Order of two Bloch levels at k = (1/2, 1/2, 0) in a body-centred orthorhombic lattice with space group Imm2

A particle in the infinite continuum has H = −∇² + V, with

V = −0.4 C₁ − 0.5 C₂ + 0.2 C₃
C₁ = cos x cos z
C₂ = cos y cos z
C₃ = sin 2z

The coordinates are the phases bᵢ·r of the conventional cell's reciprocal basis, so ∇² = ∂x² + 1.5∂y² + 0.5∂z², with energies in units of ħ²b₁²/2m. Reciprocal vectors G = (h, j, l) have integer entries with h + j + l even, and |G|² = h² + 1.5j² + 0.5l².

At Bloch vector k = (1/2, 1/2, 0), sector A is even under (x, y, z) → (−x, −y, z). Sector B is odd under (−x, −y, z). Bound their lowest levels, E_A and E_B, and Δ = E_B − E_A.

Bounds are rounded outwards (lower ones down, upper ones up), and each term in a sum's upper bound is rounded up. Percentages, and bounds on Δ for this V, come from the printed numbers.

Term by term V ≥ −(0.4×1 + 0.5×1 + 0.2×1) = −1.1, and subdividing the cell proves V ≥ v = −0.975.

Sector A has symmetrized waves of kinetic energy 0.625, 1.125, 1.125, …, of which five are needed.

function | kinetic energy t | mean square
f₁ = cos(x/2 + y/2) | 0.625 | 1/2
f₂ = cos(x/2 − y/2) cos z | 1.125 | 1/4
f₃ = cos(x/2 + y/2) sin 2z | 2.625 | 1/4
f₄ = cos(3x/2 + y/2) cos z | 3.125 | 1/4
f₅ = cos(x/2 + 3y/2) cos z | 4.125 | 1/4

C₁f₁ = (1/2) f₂ + (1/2) f₄
C₂f₁ = (1/2) f₂ + (1/2) f₅
C₃f₁ = f₃
Vf₁ = −0.45 f₂ + 0.2 f₃ − 0.2 f₄ − 0.25 f₅

So f₁ has energy θ = 0.625, and squared couplings (after normalization) w₂ = 0.45²/2 = 0.10125, w₃ = 0.2²/2 = 0.02, w₄ = 0.2²/2 = 0.02 and w₅ = 0.25²/2 = 0.03125. W = V − v is nonnegative with mean 0.975 in f₁, so Cauchy–Schwarz gives W ≥ |Wf₁⟩⟨Wf₁|/⟨f₁, Wf₁⟩ (Aronszajn). This rank-one term lifts the lowest level of −∇² + v from −0.35 to at least E, for any E between that and the next level, 0.15, at which Σ w/(t + v − E) ≤ 0.975²/(E + 0.35) − 0.975. At E = 0.06 the left side is 0.10125/0.09 + 0.02/1.59 + 0.02/2.09 + 0.03125/3.09 ≤ 1.125 + 0.013 + 0.010 + 0.011 = 1.159 and the right is at least 1.343, so E_A ≥ 0.06. V averages 0 in f₂, so f₁ + u f₂ has energy (0.625 − 0.45 u + 0.5625 u²)/(1 + 0.5 u²), and u = 0.69 gives E_A ≤ 0.48.

Sector B starts at t = 0.625, 1.125, 1.125, …, of which five are needed.

function | t | mean square
g₁ = sin(x/2 + y/2) | 0.625 | 1/2
g₂ = sin(x/2 − y/2) cos z | 1.125 | 1/4
g₃ = sin(x/2 + y/2) sin 2z | 2.625 | 1/4
g₄ = sin(3x/2 + y/2) cos z | 3.125 | 1/4
g₅ = sin(x/2 + 3y/2) cos z | 4.125 | 1/4

C₁g₁ = −(1/2) g₂ + (1/2) g₄
C₂g₁ = (1/2) g₂ + (1/2) g₅
C₃g₁ = g₃
Vg₁ = −0.05 g₂ + 0.2 g₃ − 0.2 g₄ − 0.25 g₅

Here θ = 0.625, and w₂ = 0.05²/2 = 0.00125, w₃ = 0.2²/2 = 0.02, w₄ = 0.2²/2 = 0.02 and w₅ = 0.25²/2 = 0.03125. Now W has mean 0.975, and E = 0.14 lies between −0.35 and 0.15. The sum is 0.00125/0.01 + 0.02/1.51 + 0.02/2.01 + 0.03125/3.01 ≤ 0.125 + 0.014 + 0.010 + 0.011 = 0.160, against 0.975²/0.49 − 0.975 ≥ 0.965, so E_B ≥ 0.14. V averages 0 in g₃, so g₁ + u g₃ has energy (0.625 + 0.2 u + 1.3125 u²)/(1 + 0.5 u²), and u = −0.1 gives E_B ≤ 0.62.

So far −0.34 ≤ Δ ≤ 0.56, which leaves the order open. Now let P project on a sector's n functions of least kinetic energy, listed above or not. Ritz's upper bound ignores the rest. Schur's lower bound keeps the couplings to them, but lowers V to −0.975 among them. Aronszajn's lowers W = V + 0.975 ≥ 0 to WP(PWP)⁻¹PW, and also bounds the second level, which Temple's inequality needs.

sector | n | Ritz (upper) | Schur | Aronszajn | Temple | (upper − best lower)/splitting | time
A | 1 | 0.63 | −0.02 | 0.06 | no bound | 350% | 5 ms
A | 3 | 0.468 | 0.415 | 0.420 | 0.309 | 30% | 5 ms
A | 8 | 0.445 | 0.429 | 0.429 | 0.373 | 9.8% | 5 ms
A | 18 | 0.43272 | 0.43253 | 0.43254 | 0.43095 | 0.11% | 6 ms
A | 41 | 0.4325668 | 0.4325607 | 0.4325608 | 0.4324680 | 0.0037% | 9 ms
A | 93 | 0.43256127 | 0.43256126 | 0.43256126 | 0.43256107 | 6.1×10⁻⁶% | 73 ms
B | 1 | 0.63 | 0.14 | 0.14 | no bound | 301% | 5 ms
B | 3 | 0.623 | 0.578 | 0.580 | 0.428 | 26% | 5 ms
B | 8 | 0.605 | 0.591 | 0.592 | 0.522 | 8.0% | 5 ms
B | 18 | 0.59533 | 0.59520 | 0.59520 | 0.59342 | 0.080% | 5 ms
B | 41 | 0.5952240 | 0.5952196 | 0.5952197 | 0.5951187 | 0.0026% | 9 ms
B | 93 | 0.59522006 | 0.59522004 | 0.59522004 | 0.59521986 | 1.2×10⁻⁵% | 20 ms

Hence 0.16265877 ≤ Δ ≤ 0.16265880, and A is lower. Among all the levels at this k (uncertified), E_A is band 1 and E_B is band 2.

First-order perturbation theory gives Δ = 0, missing the splitting. Second order gives 0.625 − 0.10125/0.5 − 0.02/2 − 0.02/2.5 − 0.03125/3.5 ≈ 0.39557 for A, which is provably too low, by about 23% of |Δ|. For B it gives 0.625 − 0.00125/0.5 − 0.02/2 − 0.02/2.5 − 0.03125/3.5 ≈ 0.59557, which is provably too high, by about 0.22% of |Δ|.

With λV in place of V, the two unrounded second-order sums predict Δ ≈ 0.2 λ².

λ | predicted | certified Δ
−1 | 0.200 | [0.162, 0.163]
0.25 | 0.0125 | [0.0122, 0.0123]
0.5 | 0.0500 | [0.0468, 0.0469]
1 | 0.200 | [0.162, 0.163]
2 | 0.800 | [0.475, 0.476]
4 | 3.20 | [1.11, 1.12]